Two-electron density-matrix bounds for the isocyanomethyl radical (H₂CNC), (9e, 9o)

The model geometry is planar C2v, with these bond lengths in Å: C1–N 1.33; C2–N 1.19; C1–H1, C1–H2 1.09. Angles: C1–N–C2 180°, H1–C1–N 119°. H is the Coulomb Hamiltonian of 9 electrons in the 9 natural orbitals of a ²B₁ CASSCF/cc-pVDZ solution, with 6 inner orbitals (4 a₁, 1 b₁, 1 b₂) kept full. This finite model is defined by its integrals in double precision, and its lower bounds say nothing about the continuum.

Orbitals (C2v labels; main atomic weights):
1 (a₁): σ(C–N); N 2s 51%, C2 2s 22%
2 (a₁): σ(C–N); N 2p 57%, C1 2p 24%
3 (a₁): on C2; C2 2s 50%, C2 2p 46%
4 (b₂): in-plane π(C2–N); N 2p 65%, C2 2p 33%
5 (b₁): π on C1; C1 2p 80%, C2 2p 17%
6 (b₂): in-plane π*(C2–N); C2 2p 64%, N 2p 32%
7 (b₁): π*(C2–N); C2 2p 59%, N 2p 26%
8 (a₁): σ*(C–N); N 2s 41%, C2 2p 22%, C1 2p 18%
9 (a₁): σ*(C–N); N 2p 37%, C1 2p 19%, C2 2p 16%

The determinant Φ with occupations |222210000⟩ and unpaired spins up lies at −131.2675 hartree. E is H's lowest doublet eigenvalue, in millihartree (mEh) from there, and −E will be called the correlation energy. How closely does each positivity condition bound E, and what does it forbid?

Energy bounds are rounded outwards (lower ones down, upper ones up). The gaps and percentages that follow come from the printed numbers, and are rounded down where marked ≥.

⟨H⟩ is linear in the one- and two-electron density matrices (the moments), so its minimum under conditions that every state obeys is a lower bound, here certified in interval arithmetic. The minimizing moments are called the optimum. With annihilators a, occupations n = a†a and their total N, ⟨B†B⟩ ≥ 0 for any linear combination B of monomials aa (D), a†a† (Q) or a†a (G). For aaa (T1) or a†aa (T2), the three-electron terms cancel in ⟨B†B + BB†⟩ ≥ 0. With S_z = S = 1/2, the sum rules are ⟨X(N↑ − 5)⟩ = ⟨X(N↓ − 4)⟩ = ⟨XS₊⟩ = 0 for X = 1 or a†a. They fix 10 ↑↑, 20 ↑↓ and 6 ↓↓ electron pairs, and 6, 20 and 10 hole pairs. The 1,455 distinct moments fill blocks of these sizes.
operators | A₁ | A₂ | B₁ | B₂
D, Q, ΔS_z = 0 | 33 | 8 | 20 | 20
D, Q, ΔS_z = ±1 | 12 | 4 | 10 | 10
G, ΔS_z = 0 | 66 | 16 | 40 | 40
G, ΔS_z = ±1 | 33 | 8 | 20 | 20
T1, ΔS_z = ±1/2 | 100 | 60 | 82 | 82
T1, ΔS_z = ±3/2 | 20 | 20 | 22 | 22
T2, ΔS_z = ±1/2 | 345 | 180 | 264 | 264
T2, ΔS_z = ±3/2 | 100 | 60 | 82 | 82

H couples Φ by V = 157 mEh to a function with occupations |222012000⟩ that lies Δ = 1005 above it, so those two alone reach about Δ/2 − √(V² + Δ²/4) = −24. Full CI (2,200 ²B₁ functions) gives a state Ψ with the leading weights |222210000⟩ 0.945, |222012000⟩ 0.016, |220210200⟩ 0.0089, |122111010⟩ 0.0042, |212111001⟩ 0.0033, |222101100⟩ 0.0023 and occupations 1.990, 1.984, 1.968, 1.952, 0.998, 0.051, 0.027, 0.017, 0.012. Ψ proves E ≤ −95.236 and is numerically exact, so a lower bound's gap to that is its own slack. Among cheaper upper bounds, CISD (133 functions) gives −90.9, CISDT (541 functions) gives −91.9 and CISDTQ (1,284 functions) gives −95.170, with excitations counted by orbital occupations.

In the ladder, Pauli caps each spin orbital at one electron. An eigenvalue is the least value of a condition's mean square over B with coefficients of norm 1, and the last column has those below −10⁻⁵ of the next two conditions, at each optimum.
conditions | E ≥ | gap | gap over −E | seconds | eigenvalues
D | −6803 | 6707.764 | 7043% | 1 | Q −3.4, G −15
D+Pauli | −4327 | 4231.764 | 4443% | 0.9 | Q −1.0, G −5.4
DQ | −991 | 895.764 | 941% | 0.8 | G −2.0, T1 −0.43
DG | −123.2 | 27.964 | 29% | 1.3 | Q −0.032, T1 −0.033
DQG | −113.50 | 18.264 | 19% | 1.6 | T1 −0.0089, T2 −0.014
DQG+T1 | −101.15 | 5.914 | 6.2% | 2.7 | T2 −0.0034
DQG+T2 | −95.638 | 0.402 | 0.42% | 21 | T1 −0.00002
DQG+T1+T2 | −95.638 | 0.402 | 0.42% | 23 | –

D alone lets orbital 2 [σ(C–N)] hold 4.23 electrons, and Pauli closes 37% of the D gap.

The D+Pauli optimum violates Q, for example on orbitals 1 [σ(C–N)] and 3 [on C2]. For B = a†₁↑a†₃↑, B†B = (1−n₁↑)(1−n₃↑) = 1 − n₁↑ − n₃↑ + n₁↑n₃↑ has the rounded mean 0.000 in Ψ, but −0.927 in that optimum. In all, Q closes 79% of the D+Pauli gap. Imposing this inequality alone gives E ≥ −4299, or 0.8% of the gain from Q. All of Q on these 2 orbitals gives E ≥ −4014, or 9.4% of that gain.

The DQ optimum violates G, for example on orbitals 5 [π on C1] and 7 [π*(C2–N)]. For B = a†₅↑a₇↓, B†B = (1−n₅↑)n₇↓ = n₇↓ − n₅↑n₇↓ has the rounded mean 0.000 in Ψ, but −0.242 in that optimum. In all, G closes 98% of the DQ gap. Imposing this inequality alone gains next to nothing. All of G on these 2 orbitals gives E ≥ −984, or 0.8% of the gain from G.

The DG optimum violates Q, for example on orbitals 3 [on C2], 4 [in-plane π(C2–N)] and 6 [in-plane π*(C2–N)]. Take B₁ = a†₆↑a†₆↓, B₂ = a†₄↑a†₄↓ and B₃ = a†₃↑a†₃↓.
rounded mean of | Ψ | DG
B₁†B₁ = (1−n₆↑)(1−n₆↓) = 1 − n₆↑ − n₆↓ + n₆↑n₆↓ | 0.968 | 0.961
B₂†B₂ = (1−n₄↑)(1−n₄↓) = 1 − n₄↑ − n₄↓ + n₄↑n₄↓ | 0.017 | 0.018
B₃†B₃ = (1−n₃↑)(1−n₃↓) = 1 − n₃↑ − n₃↓ + n₃↑n₃↓ | 0.014 | 0.013
B₁†B₂ = a₆↓a₆↑a†₄↑a†₄↓ = a†₄↑a†₄↓a₆↓a₆↑ | −0.127 | −0.142
B₁†B₃ = a₆↓a₆↑a†₃↑a†₃↓ = a†₃↑a†₃↓a₆↓a₆↑ | −0.040 | −0.085
B₂†B₃ = a₄↓a₄↑a†₃↑a†₃↓ = a†₃↑a†₃↓a₄↓a₄↑ | 0.006 | −0.003
For B = B₁ + 4B₂ + 3B₃, the last column gives ⟨B†B⟩ = 0.961 + 16×0.018 + 9×0.013 − 8×0.142 − 6×0.085 − 24×0.003 = −0.352, against 0.254 in Ψ. In all, Q closes 35% of the DG gap. Imposing this 3×3 block alone gives E ≥ −122.6, or 6.2% of the gain from Q. All of Q on these 3 orbitals gives E ≥ −122.5, or 7.2% of that gain.

The DQG optimum violates T1, for example on orbitals 4 [in-plane π(C2–N)], 5 [π on C1] and 6 [in-plane π*(C2–N)]. Take B₁ = a₆↓a₆↑a₅↓ and B₂ = a₅↓a₄↓a₄↑ (braces are anticommutators).
rounded mean of | Ψ | DQG
{B₁†, B₁} = n₅↓n₆↑n₆↓ + (1−n₅↓)(1−n₆↑)(1−n₆↓) = 1 − n₅↓ − n₆↑ − n₆↓ + n₅↓n₆↑ + n₅↓n₆↓ + n₆↑n₆↓ | 0.9649 | 0.9665
{B₂†, B₂} = n₄↑n₄↓n₅↓ + (1−n₄↑)(1−n₄↓)(1−n₅↓) | 0.0202 | 0.0154
{B₁†, B₂} = [n₅↓ + (1−n₅↓)]a†₆↑a†₆↓a₄↓a₄↑ = a†₆↑a†₆↓a₄↓a₄↑ | −0.1268 | −0.1320
In the last column the cross term's size exceeds the Cauchy–Schwarz limit √(0.9665×0.0154) = 0.1220. For B = B₁ + 6B₂, ⟨B†B + BB†⟩ = 0.9665 + 36×0.0154 − 12×0.1320 = −0.0631, against 0.1705 in Ψ. In all, T1 closes 68% of the DQG gap. Imposing this 2×2 block alone gains next to nothing. All of T1 on these 3 orbitals gives E ≥ −113.47, or 0.2% of the gain from T1.

The DQG optimum violates T2, for example on orbitals 4 [in-plane π(C2–N)], 5 [π on C1], 6 [in-plane π*(C2–N)] and 7 [π*(C2–N)]. Take B₁ = a†₅↑a₆↓a₅↓ and B₂ = a†₇↑a₅↓a₄↓.
rounded mean of | Ψ | DQG
{B₁†, B₁} = (1−n₅↑)n₅↓n₆↓ + n₅↑(1−n₅↓)(1−n₆↓) = n₅↑ − n₅↑n₅↓ − n₅↑n₆↓ + n₅↓n₆↓ | 0.9684 | 0.9654
{B₂†, B₂} = n₄↓n₅↓(1−n₇↑) + (1−n₄↓)(1−n₅↓)n₇↑ | 0.0023 | 0.0004
{B₁†, B₂} = [n₅↓ + (1−n₅↓)]a†₆↓a†₇↑a₅↑a₄↓ = a†₆↓a†₇↑a₅↑a₄↓ | −0.0360 | −0.0525
In the last column the cross term's size exceeds the Cauchy–Schwarz limit √(0.9654×0.0004) = 0.0197. For B = B₁ + 12B₂, ⟨B†B + BB†⟩ = 0.9654 + 144×0.0004 − 24×0.0525 = −0.2370, against 0.4356 in Ψ. In all, T2 closes 98% of the DQG gap. Imposing this 2×2 block alone gains next to nothing. All of T2 on these 4 orbitals gives E ≥ −112.53, or 5.4% of the gain from T2.

The DQG+T1 optimum violates T2, for example on orbitals 5 [π on C1] and 7 [π*(C2–N)]. Take B₁ = a†₅↓a₇↑a₅↑ and B₂ = a†₇↓a₇↑a₅↑.
rounded mean of | Ψ | DQG+T1
{B₁†, B₁} = n₅↑(1−n₅↓)n₇↑ + (1−n₅↑)n₅↓(1−n₇↑) = n₅↓ − n₅↑n₅↓ + n₅↑n₇↑ − n₅↓n₇↑ | 0.0105 | 0.0097
{B₂†, B₂} = n₅↑n₇↑(1−n₇↓) + (1−n₅↑)(1−n₇↑)n₇↓ | 0.0026 | 0.0021
{B₁†, B₂} = −[n₅↑n₇↑ − (1−n₅↑)(1−n₇↑)]a†₇↓a₅↓ = (1 − n₅↑ − n₇↑)a†₇↓a₅↓ | −0.0049 | −0.0052
In the last column the cross term's size exceeds the Cauchy–Schwarz limit √(0.0097×0.0021) = 0.0045. For B = B₁ + 2B₂, ⟨B†B + BB†⟩ = 0.0097 + 4×0.0021 − 4×0.0052 = −0.0027, against 0.0013 in Ψ. In all, T2 closes 93% of the DQG+T1 gap. Imposing this 2×2 block alone gains next to nothing. All of T2 on these 2 orbitals gains next to nothing.

The optima's moments, here and above, are uncertified. In this selection, n with no arrow counts both spins, and S is an orbital's spin.
rounded mean of | Ψ | DQG+T1+T2 | DQG+T1 | DQG | DQ
n₁ | 1.990 | 1.990 | 1.989 | 1.986 | 1.624
n₂ | 1.984 | 1.984 | 1.982 | 1.980 | 1.449
n₃ | 1.968 | 1.967 | 1.961 | 1.954 | 1.095
n₄ | 1.952 | 1.952 | 1.946 | 1.937 | 1.463
n₅ | 0.998 | 0.998 | 1.002 | 1.005 | 1.135
n₆ | 0.051 | 0.052 | 0.057 | 0.066 | 0.543
n₇ | 0.027 | 0.027 | 0.030 | 0.036 | 0.774
n₈ | 0.017 | 0.018 | 0.020 | 0.021 | 0.506
n₉ | 0.012 | 0.013 | 0.013 | 0.016 | 0.410
a†₆↑a†₆↓a₄↓a₄↑ | −0.127 | −0.127 | −0.128 | −0.132 | −0.337
a†₇↑a†₇↓a₃↓a₃↑ | −0.095 | −0.096 | −0.097 | −0.103 | −0.062
a†₉↑a†₉↓a₂↓a₂↑ | −0.041 | −0.042 | −0.042 | −0.048 | −0.015
S₄·S₆ | −0.007 | −0.007 | −0.007 | −0.005 | 0.065

So −95.638 ≤ E ≤ −95.236. CISD provably holds at least 90.9/113.50 ≥ 80.0% of the correlation energy by DQG, and 90.9/95.638 ≥ 95.0% by DQG+T1+T2.